Temple's bound for HeH₂³⁺ as a bent triatomic

Nuclei 1–3, of charges 2, 1, 1, are fixed in the xy plane with R₁₂ = 3, R₂₃ = 3 and an angle of 75° at 2, which the x axis bisects. An electron in ℝ³, at distances r₁, r₂, r₃ from them, has H = −½Δ − 2/r₁ − 1/r₂ − 1/r₃ in atomic units. We enclose its ground energy E from a trial function's mean ⟨H⟩ and variance σ².

Bounds are rounded outwards (lower ones down, upper ones up), and gaps come from the printed numbers. Each basis's ⟨H⟩ and Eckart's numerator are rounded up, and ρ and Eckart's denominator down.

The point group is Cs, and no two sites are equivalent. The distances, which the sums use unrounded, are
site | to 1 | to 2 | to 3 | others' charge/distance, summed | ⟨H⟩ in its 1s orbital
1 | 0 | 3 | 3.65 | 0.607 | −2.61
2 | 3 | 0 | 3 | 1.00 | −1.49
3 | 3.65 | 3 | 0 | 0.881 | −1.38

The ground state has no node, so the group leaves it unchanged, and all trial functions below are invariant too. If ρ is at most the next level of that symmetry, then ⟨(H−E)(H−ρ)⟩ ≥ 0, so E ≥ ⟨H⟩ − σ²/(ρ − ⟨H⟩) once ⟨H⟩ < ρ. Birman–Schwinger with N Sturmian shells on each of the 3 sites and a bounded tail certifies these floors under the first three such levels:
N | lowest | second | third | time
2 | −3.56 | −2.04 | −1.99 | 50 ms
4 | −2.91 | −1.63 | −1.40 | 40 ms
6 | −2.73 | −1.59 | −1.34 | 0.1 s
8 | −2.67 | −1.58 | −1.33 | 0.3 s
12 | −2.64 | −1.57 | −1.32 | 3.5 s
13 | −2.630 | −1.569 | −1.317 | 5.0 s
So take ρ = −1.57.

As a first trial function u, add up
3e^(−0.4r₁²) + 10e^(−2r₁²) + 7e^(−12r₁²).
With T = −½Δ and V = T − H, normalized u has ⟨T⟩ = 1.85, ⟨V⟩ = 4.43, ‖Tu‖² = 12.53, 2⟨Tu,Vu⟩ = 35.40 and ⟨V²⟩ = 32.97. So ⟨H⟩ is in [−2.59, −2.58] and σ² = ‖Hu‖² − ⟨H⟩² ≈ 12.53 − 35.40 + 32.97 − 6.68, from unrounded integrals, is at most 3.42, which gives E ≥ −2.59 − 3.42/1.01 ≥ −5.98.

Now give each site Gaussians with exponents 0.1×2.5ʲ, j = 0–31 for s, 1–10 for p, 1–6 for d and 2–4 for f, and keep their combinations of that symmetry; the interval integrals take 4.6 s. Temple uses the Ritz vector, and Lehmann's bound is Temple's maximized over the basis, which grows in j or in angular momentum, whichever gives the smaller σ². The split is the percentage of σ² within 0.06 of a site, from 0.06 to 0.6, and beyond 0.6 (uncertified).
basis | size | ⟨H⟩ | σ² ≤ | split | Temple | Lehmann | its gap/(−E)
s, j≤3 | 12 | −2.436 | 4.07 | 40/53/7 | −7.14 | −4.93 | 95%
s, j≤6 | 21 | −2.603 | 2.88 | 88/12/<1 | −5.40 | −4.08 | 57%
s, j≤10 | 33 | −2.607 | 0.577 | 98/1/1 | −3.17 | −3.06 | 17%
s, j≤15 | 48 | −2.6079 | 0.0671 | 89/1/10 | −2.673 | −2.671 | 2.4%
s, j≤20 | 63 | −2.6079 | 0.0138 | 45/6/49 | −2.622 | −2.620 | 0.46%
sp, j≤20 | 123 | −2.61160 | 0.00681 | 88/1/11 | −2.6182 | −2.6180 | 0.25%
sp, j≤25 | 138 | −2.61160 | 0.00145 | 44/5/51 | −2.6130 | −2.6127 | 0.042%
spd, j≤25 | 192 | −2.611796 | 0.000724 | 85/2/13 | −2.61250 | −2.61246 | 0.025%
spd, j≤31 | 210 | −2.611796 | 0.000156 | 29/11/60 | −2.61195 | −2.61192 | 0.0047%
spdf, j≤31 | 246 | −2.6118056 | 9.21×10⁻⁵ | 45/10/45 | −2.611895 | −2.611887 | 0.0031%
In the last row Temple's bound is 9.21×10⁻⁵/1.04 ≈ 8.9×10⁻⁵ under ⟨H⟩, and beats the Sturmian floor −2.630.

Raising the top exponent from 954 to 93132 divides σ² by 8.6 and lifts Temple's bound by 0.50, while the unrounded ⟨H⟩ moves by 2×10⁻⁵. A missing cusp costs variance in proportion to (charge × ψ)² at the site. The best ψ has |ψ| = 1.6 at {1}, |ψ| = 0.020 at {2} and |ψ| = 0.0060 at {3}, which, counting every site, predicts shares of 100%, <1% and <1%; within 0.06 of the sites, the row s, j≤10 has 100%, <1% and <1%. In the row s, j≤3, Lehmann's vector cuts Temple's error, measured from −2.6118056, 2.0-fold although only 52% of it is the wanted state; 33% is the last row's second Ritz state, at −1.57.

Leaving out some of the 246 functions moves the two unrounded bounds as follows:
left out | ⟨H⟩ rises by | Lehmann falls by
j>10 | 2.2×10⁻⁵ | 0.25
exponents up to 0.25 | 0.0030 | 0.0033
p | 0.0028 | 0.0017
d | 0.00018 | 0.00020
f | 9.5×10⁻⁶ | 3.3×10⁻⁵
those on {1} | 0.89 | 0.49
those on {2} | 0.00014 | 0.00012
those on {3} | 1.8×10⁻⁵ | 2.1×10⁻⁵

With ρ = −2.04 from N = 2, Temple's last gap would be 0.00016 in place of 8.9×10⁻⁵. Lehmann's method with two levels under ρ = −1.32 gives E ≥ −2.611871. Its floor for the second level of this symmetry, with the second Ritz value, puts that level in [−1.56667, −1.56603], which is [1.04513, 1.04585] above E. By Eckart's inequality, at most (⟨H⟩ − E)/(ρ − E) ≤ 6.6×10⁻⁵/1.04 ≤ 6.4×10⁻⁵ of the last Ritz vector's squared norm lies outside the true state. Altogether −2.611871 ≤ E ≤ −2.6118056.